The magnetization curve of the spin-1 Heisenberg chain with single-ion anisotropy

Each site n ∈ ℤ has a spin Sₙ of length 1 (ħ = 1), and

H = H₀ − h Sᶻ_total, with H₀ = Σₙ [Sₙ·Sₙ₊₁ + (Sᶻₙ)²].

Bound M, the ground state's Sᶻ per site, for h ≥ 0.

Bounds on energies, M and h are rounded outwards (lower ones down, upper ones up). Widths come from the printed bounds.

Let e(h) be the ground-state energy per site. At h = 2.8, the translates of

K = 0.16 S₁·S₂ + 0.34 S₂·S₃ + 0.34 S₃·S₄ + 0.16 S₄·S₅ + 0.02 (Sᶻ₁)² + 0.28 (Sᶻ₂)² + 0.4 (Sᶻ₃)² + 0.28 (Sᶻ₄)² + 0.02 (Sᶻ₅)² − 0.18 Sᶻ₁ − 0.72 Sᶻ₂ − Sᶻ₃ − 0.72 Sᶻ₄ − 0.18 Sᶻ₅

add up to H. The lowest sectors of K begin at −1.474 for total Sᶻ = 1 (45 states), −1.554 for 2 (30), −1.551 for 3 (15) and −1.373 for 4 (5). So e(2.8) ≥ −1.554.

Below, L ≤ e comes in the same way from clusters of up to seven spins, with optimized weights. These are separate certificates, which are not printed, and L(2.8) = −1.536 improves on the bound from K. A matrix-product state with ⟨H₀⟩ ≤ ε and magnetization m (both rounded safely) gives e ≤ U = ε − hm, rounded up. Reversing all spins shows that M ≥ 0 for h > 0. A ground state at h is a trial state at h′, so (h′ − h)M ≤ U(h) − L(h′), and the best h′ on each side gives the last column. A cluster certificate proves M = 1 for h > 5.001.

h | ε | m | U | L | proved M
0 | −0.8547 | 0 | −0.8547 | −0.884 | within ±0.099
0.4 | −0.8416 | 0.0655 | −0.8678 | −0.894 | 0 to 0.17
0.8 | −0.8018 | 0.1317 | −0.9071 | −0.935 | 0.03 to 0.23
1.2 | −0.7344 | 0.1991 | −0.9733 | −0.998 | 0.09 to 0.30
1.6 | −0.638 | 0.2679 | −1.0666 | −1.093 | 0.17 to 0.37
2 | −0.5119 | 0.338 | −1.1879 | −1.211 | 0.23 to 0.44
2.4 | −0.3566 | 0.4085 | −1.337 | −1.362 | 0.31 to 0.50
2.8 | −0.1753 | 0.4783 | −1.5145 | −1.536 | 0.38 to 0.57
3.2 | 0.0283 | 0.5462 | −1.7195 | −1.742 | 0.45 to 0.63
3.6 | 0.2544 | 0.6127 | −1.9513 | −1.971 | 0.52 to 0.69
4 | 0.5129 | 0.6807 | −2.2099 | −2.227 | 0.59 to 0.76
4.4 | 0.832 | 0.7566 | −2.497 | −2.511 | 0.67 to 0.83
4.8 | 1.3092 | 0.8599 | −2.8183 | −2.8286 | 0.76 to 0.96
5.2 | 2 | 1 | −3.2 | −3.2 | 1

The trial magnetization rises at every step of this grid until it saturates.

At h = 2.4, the rows 2 and 2.8 give (−1.211 + 1.337)/0.4 ≤ M ≤ (−1.337 + 1.536)/0.4. That interval depends on the cluster as follows.

cluster | L(2) | L(2.8) | M(2.4) | width, as a part of saturation | time
S₁S₂ | −1.50001 | −1.90001 | 0 to 1 | 100% | 0.03 s
S₁S₂S₃ | −1.334 | −1.613 | 0.007 to 0.69 | 68% | 0.04 s
S₁…S₄ | −1.256 | −1.589 | 0.20 to 0.63 | 43% | 0.06 s
S₁…S₅ | −1.233 | −1.554 | 0.26 to 0.55 | 29% | 0.1 s
S₁…S₆ | −1.223 | −1.547 | 0.28 to 0.53 | 25% | 0.7 s
up to 7 spins | −1.211 | −1.536 | 0.31 to 0.50 | 19% | 2 s

The rounded table can't prove an exactly flat plateau, but it limits how wide one can be. A state of magnetization M has ⟨H₀⟩ ≥ L + hM for every row of the first table. To be a ground state it must lie at or below every trial energy, which is possible only between the fields listed here for chosen values of M.

M | ⟨H₀⟩ ≥ | lowest h | highest h
0 | −0.884 | 0 | (−0.8018 + 0.884)/0.1317 ≤ 0.63
1/2 | −0.136 | (−0.136 + 0.3566)/(0.5 − 0.4085) ≥ 2.41 | (0.2544 + 0.136)/(0.6127 − 0.5) ≤ 3.47